Classical Heisenberg spins on the rectangular lattice, with J₁, J₂ and J₅

The infinite rectangular lattice consists of the integer points (x, y), with metric R² = x² + 2y². Each site has a classical unit vector S in three dimensions, and H = Σ J Sᵢ·Sⱼ, counting each pair once, with couplings labelled by symmetry class.

class | R² | example | pairs per site
1 | 1 | (0,0) to (1,0) | 1
2 | 2 | (0,0) to (0,1) | 1
5 | 6 | (0,0) to (2,1) | 2

Bound the ground-state energy per site, E₀, for (J₁, J₂, J₅) = (4, −2, 1), (−10, 2, −1), (4, −1, 1) and (−5, −1, 5).

Lower bounds given as decimals are rounded down. Gaps come from the printed bounds.

The Luttinger–Tisza method relaxes |S| = 1 on every site to ⟨|S|²⟩ = 1 on average. The energy is then a quadratic form in Fourier modes, so E₀ ≥ min λ(k), where λ is Λ = ½ Σ J e^(ik·r), summed over the separations r. Here k·r = ux + vy.
Λ = J₁ cos u + J₂ cos v + 2J₅ cos 2u cos v

Symmetric points of the zone give:
k₁ = (0°, 0°): J₁ + J₂ + 2J₅
k₂ = (180°, 0°): J₂ + 2J₅ − J₁
k₃ = (0°, 180°): J₁ − J₂ − 2J₅
k₄ = (180°, 180°): −J₁ − J₂ − 2J₅

For (4, −2, 1), in terms of each class's mean C = ⟨Sᵢ·Sⱼ⟩, the energy per site is E = 4C₁ − 2C₂ + 2C₅ ≥ −8. A squared sum of the spins a, b, c, … of a cluster is never negative, and averaging it over the cluster's symmetry images constrains these means. Brackets give the classes of its pairs.
On the 4-site cluster a (−1,0), b (0,0), c (1,0), d (0,1) [ab, bc in class 1; bd in 2; ad, cd in a further class 3, with R² = 3; ac in a further class 4, with R² = 4], ⟨|2a + 3b + 2c − d|²⟩ = 18 + 24C₁ − 6C₂ − 8C₃ + 8C₄, so 9 + 12C₁ − 3C₂ − 4C₃ + 4C₄ ≥ 0. On the 4-site cluster a (0,0), b (1,0), c (0,1), d (2,1) [ab in 1; ac in 2; bc, bd in 3; cd in 4; ad in 5], ⟨|3a + 2b − c + 2d|²⟩ = 18 + 12C₁ − 6C₂ + 12C₅ + 4C₃ − 4C₄, so 9 + 6C₁ − 3C₂ + 6C₅ + 2C₃ − 2C₄ ≥ 0. Adding these two with weights 1 and 2 cancels C₃ and C₄ and leaves 27 + 24C₁ − 9C₂ + 12C₅ ≥ 0, or L₁ = 9 + 8C₁ − 3C₂ + 4C₅ ≥ 0. So E + 5 = (1/2)L₁ + (1/2)(1 − C₂) ≥ 0.
In floating point, λ = 4, −4, 4, −4 at the symmetric points. A numerical search suggests the line k = (q, 0). Along it, with t = cos q, λ = 4t² + 4t − 4, which is least at t = −1/2, where it is −5. The least found is −5, at k = (120°, 0°).
Coplanar spins at azimuth k·r on the site at r, with k = (120°, 0°), all at polar angle 90° (as whenever none is given), have C = (−1/2, 1, −1/2) and E = −5. So E₀ = −5. Relative to the size of the upper bound, the gaps were 60% (bonds) and 0 (squares). The lower bound used only ⟨|S|²⟩ = 1, so it holds for every mode. The uniform mode has eigenvalue 4, so at magnetization M, E ≥ −5 + 9M², and a field h ≥ 18, which adds −hM, saturates the spins.

For (−10, 2, −1), E = −10C₁ + 2C₂ − 2C₅ ≥ −14.
Here λ = −10, 10, −10, 10 at the symmetric points. The least found is −10, at k₁ and k₃. A grid of N steps along each reciprocal period misses at most B(2π/N)²/8, where B sums bounds on Λ's second derivatives in those phases. With B = 22, the grids N = 8, 64, 8192 (refined only where needed, in interval arithmetic) each have the least λ = −10, and so prove E₀ ≥ −11.7, −10.027, −10.0001, in 0.2 s.
Collinear spins with k = (0°, 180°) have C = (1, −1, −1) and E = −10. So −10.0001 ≤ E₀ ≤ −10. The gaps were 40% (bonds) and 0.0010% (Luttinger–Tisza, all from the grid and rounding).

For (4, −1, 1), E = 4C₁ − C₂ + 2C₅ ≥ −7. Better, E + 5 = (1/3)L₁ + (4/3)(1 + C₁) + (2/3)(1 + C₅) ≥ 0.
Here λ = 5, −3, 3, −5 at the symmetric points. The least found is −5, at k₄.
Collinear spins with k = (180°, 180°) have C = (−1, −1, −1) and E = −5. So E₀ = −5. The gaps were 40% (bonds) and 0 (squares).

For (−5, −1, 5), E = −5C₁ − C₂ + 10C₅ ≥ −16.
On a (−1,0), b (0,0), c (1,0), d (0,1) [ab, bc in 1; bd in 2; ad, cd in 3; ac in 4], ⟨|2a − 3b + 2c + d|²⟩ = 18 − 24C₁ − 6C₂ + 8C₃ + 8C₄, so 9 − 12C₁ − 3C₂ + 4C₃ + 4C₄ ≥ 0. On a (0,0), b (1,0), c (0,1), d (2,1) [ab in 1; ac in 2; bc, bd in 3; cd in 4; ad in 5], ⟨|3a − 2b − c + 2d|²⟩ = 18 − 12C₁ − 6C₂ + 12C₅ − 4C₃ − 4C₄, so 9 − 6C₁ − 3C₂ + 6C₅ − 2C₃ − 2C₄ ≥ 0. Adding these two with weights 1 and 2 cancels C₃ and C₄ and leaves 27 − 24C₁ − 9C₂ + 12C₅ ≥ 0, or L₂ = 9 − 8C₁ − 3C₂ + 4C₅ ≥ 0. So E + 14 = (1/3)L₂ + (7/3)(1 − C₁) + (26/3)(1 + C₅) ≥ 0.
Here λ = 4, 14, −14, −4 at the symmetric points. The least found is −14, at k₃.
Collinear spins with k = (0°, 180°) have C = (1, −1, −1) and E = −14. So E₀ = −14. The gaps were 14% (bonds) and 0 (squares).